Rydberg blockade on a king's graph with vacancies (29 atoms), at detuning Δ = 1.5

29 atoms sit on a square grid of spacing 1 (dots are empty):
  1  2  3  4  .  5
  6  7  8  .  9  .
 10 11 12 13  . 14
 15 16 17  . 18 19
 20 21 22  . 23 24
  . 25 26 27 28 29
A radius of 1.6 blockades 71 pairs. No such pair may be doubly excited. In units of half the Rabi frequency, H = −Σ σˣᵢ − Δk on the allowed configurations, where k counts excited atoms and Δ = 1.5. Bound the lowest energy E₀.

Bounds, including those on Hψ/ψ, ⟨k⟩ and the cliques' levels, are rounded outwards (lower ones down, upper ones up). Widths come from the printed bounds.

Keeping the blockade only inside the cliques {1,2,6,7}, {3,4,8}, {5,9}, {10,11,15,16}, {12,13,17}, {14,18,19}, {20,21,25}, {22,26,27}, {23,24,28,29} enlarges the space, which can only lower the energy. Each clique is then a superatom whose drive grows as √size, with lowest level −(1.5 + √(2.25 + 4×4))/2 > −2.887, −(1.5 + √(2.25 + 4×3))/2 > −2.638 and −(1.5 + √(2.25 + 4×2))/2 > −2.351, so E₀ ≥ −3×2.887 − 5×2.638 − 2.351 = −24.202.

Off-diagonal elements are ≤ 0, so E₀ ≥ min Hψ/ψ for any ψ > 0 (Barta). The N(k) configurations with k excitations leave at most F(k) atoms free to be excited. Take ψ = 0.8ᵏ. Then Hψ/ψ (last column) is lowest for an excited set that leaves the most free:
k | N | such a set | its free atoms | F | −k/0.8 − 1.5k − 0.8F ≥
0 | 1 | {} | {1…29} | 29 | −23.2
1 | 29 | {5} | {1,2,3,4,6,7,8,10…29} | 27 | −24.35
2 | 335 | {4,5} | {1,2,6,7,10…29} | 24 | −24.7
3 | 2002 | {4,5,14} | {1,2,6,7,10,11,12,13,15,16,17,20…29} | 21 | −25.05
4 | 6753 | {4,5,13,14} | {1,2,6,7,10,11,15,16,20…29} | 18 | −25.4
5 | 13,261 | {1,3,5,13,14} | {10,11,15,16,20…29} | 14 | −24.95
6 | 15,179 | {4,5,13,14,24,27} | {1,2,6,7,10,11,15,16,20,21,25} | 11 | −25.3
7 | 9808 | {4,5,13,14,24,25,27} | {1,2,6,7,10,11,15,16} | 8 | −25.65
8 | 3236 | {1,3,5,10,12,14,20,22} | {23,24,28,29} | 4 | −25.2
9 | 404 | {1,3,5,10,12,14,20,22,23} | {} | 0 | −24.75
So this ψ gives E₀ ≥ −25.65. From above, ψ = 1.1ᵏ weights the rows by N×1.21ᵏ ≈ 1, 35.1, 490, 3547, 14,476, 34,396, 47,638, 37,246, 14,869, 2246. The unrounded weights give ⟨k⟩ ≥ 5.984, so E₀ ≤ −(1.5 + 2/1.1)⟨k⟩ ≤ −19.85.

Now let ψ be any function of k. Barta gives E₀ ≥ −25.3 if every ratio r(k) = ψ(k+1)/ψ(k) has F(k)r(k) ≤ 25.3 − 1.5k − k/r(k−1). Rounding each down:
  r(0) = 25.3/29 → 0.872
  r(1) = (25.3 − 1.5 − 1/0.872)/27 → 0.839
  r(2) = (25.3 − 3 − 2/0.839)/24 → 0.829
  r(3) = (25.3 − 4.5 − 3/0.829)/21 → 0.818
  r(4) = (25.3 − 6 − 4/0.818)/18 → 0.8
  r(5) = (25.3 − 7.5 − 5/0.8)/14 → 0.825
  r(6) = (25.3 − 9 − 6/0.825)/11 → 0.82
  r(7) = (25.3 − 10.5 − 7/0.82)/8 → 0.782
  r(8) = (25.3 − 12 − 8/0.782)/4 → 0.767
and finally 25.3 − 13.5 − 9/0.767 ≈ 0.066 ≥ 0. This is a tridiagonal eigenproblem with squared off-diagonals (k+1)F(k) = 29, 54, 72, 84, 90, 84, 77, 64, 36. Rayleigh's upper bound replaces F(k) by its mean (k+1)N(k+1)/N(k), giving 29, 2²×335/29 ≈ 46.2, 3²×2002/335 ≈ 53.8, 4²×6753/2002 ≈ 54.0, 5²×13261/6753 ≈ 49.1, 6²×15179/13261 ≈ 41.2, 7²×9808/15179 ≈ 31.7, 8²×3236/9808 ≈ 21.1, 9²×404/3236 ≈ 10.1.

Barta's and Rayleigh's bounds, each optimized separately, with parameters counted after symmetry and widths relative to the 7.6405 that driving provably gains below −13.5:
  ψ(k), from the two tridiagonal eigenvalues (9 parameters): [−25.2921, −19.9345], 70%
  a factor per excited atom (29 parameters, 1 s): [−24.0569, −20.9499], 41%
  × a function of k (37 parameters, 1 s): [−23.5526, −20.9587], 34%
  × a factor per free atom (63 parameters, 8 s): [−21.9297, −21.1103], 11%
  eigenvector (all 51,008 configurations, 0.3 s): [−21.1406, −21.1405]

Elsewhere ψ(k) gives [−6.40, −5.68] at Δ = −4, [−16.97, −13.09] at Δ = 0, [−28.58, −23.09] at Δ = 2 and [−181.79, −180.50] at Δ = 20. For large Δ the ends approach −9Δ − 36/Δ and −9Δ − 10.1/Δ.